Solvable potentials from below for a Morse-like well

A particle on the line has H = −d²/dx² + V with V = (1/2)e^(−3x) − 6e^(−2x) (ħ²/2m = 1). E₀ < E₁ < … are its levels. Bound the first levels from below, each by its own solvable potential, and enclose the spacing E₁ − E₀.

Bounds are rounded outwards (lower ones down, upper ones up). Percentages and bounds on E₁ − E₀ come from the rounded numbers as printed.

Put y = e^(−x) > 0, so that y′ = −y and V = y³/2 − 6y².

By the min–max principle, V ≥ V₀ + C everywhere puts each level at least C above the matching level of V₀. The best V₀ can differ for each n.

Level n = 0. The Morse potential V₀ = 16y²/9 − 268y/9 has levels eₙ = −(32/3 − n)² for n < 32/3, and a continuum from 0. Since
  V − V₀ + 4 = y³/2 − 70y²/9 + 268y/9 + 4 = (1/2)y(y − 47/6)² + (1/18)(y − 65/8)² + 383/1152 ≥ 0
min–max gives E₀ ≥ −1024/9 − 4 = −1060/9.

Level n = 1. The Morse potential V₀ = 9y²/4 − 33y has levels eₙ = −(21/2 − n)² for n < 21/2, and a continuum from 0. Since
  V − V₀ + 9 = y³/2 − 33y²/4 + 33y + 9 = (y − 67/8)²(y/2 + 1/8) + 3y/128 + 119/512 ≥ 0
min–max gives E₁ ≥ −361/4 − 9 = −397/4.

Level n = 2. With the same comparison to V₀ = 9y²/4 − 33y, min–max gives E₂ ≥ −289/4 − 9 = −325/4.

Upper bounds. The eigenvalues of H on any two-dimensional subspace, its Ritz values, lie above E₀ and E₁ in turn. Take φ = y¹⁴ e^(−2y) and the orthogonal χ = (y − 7)φ. Matrix elements are taken as (g, Hh) = ∫(g′h′ + Vgh). Averaging over the normalized φ², ⟨yⁿ⁺¹⟩/⟨yⁿ⟩ = (n + 28)/4, so ⟨y⟩ = 7, ⟨y²⟩ = 203/4, ⟨y³⟩ = 3045/8, ⟨y⁴⟩ = 94395/32 and ⟨y⁵⟩ = 94395/4. Then
  (φ, Hφ) = ⟨y³/2 − 2y² − 56y + 196⟩ = 3045/16 − 203/2 − 392 + 196 = −1715/16
  (φ, Hχ) = ⟨y⁴/2 − 11y³/2 − 44y² + 602y − 1372⟩ = 94395/64 − 33495/16 − 2233 + 4214 − 1372 = −609/64
  (χ, Hχ) = ⟨y⁵/2 − 9y⁴ − 15y³/2 + 939y² − 5684y + 9604⟩ = 94395/8 − 849555/32 − 45675/16 + 190617/4 − 39788 + 9604 = −4277/32
  ‖χ‖² = ⟨y² − 14y + 49⟩ = 203/4 − 98 + 49 = 7/4
The Ritz values solve (E + 1715/16)(E + 611/8) = 52983/1024, so E₀ ≤ −2937/32 − √((493/32)² + 52983/1024) < −108.7 and E₁ ≤ −2937/32 + √((493/32)² + 52983/1024) < −74.7.

So −117.8 ≤ E₀ ≤ −108.7 and −99.3 ≤ E₁ ≤ −74.7, which gives 9.4 ≤ E₁ − E₀ ≤ 43.1. Numerically (not certified) the levels are −109.13, −75.66 and −48.03, so the lower bounds −117.8, −99.3 and −81.3 miss by 26%, 71% and 99% of the first spacing.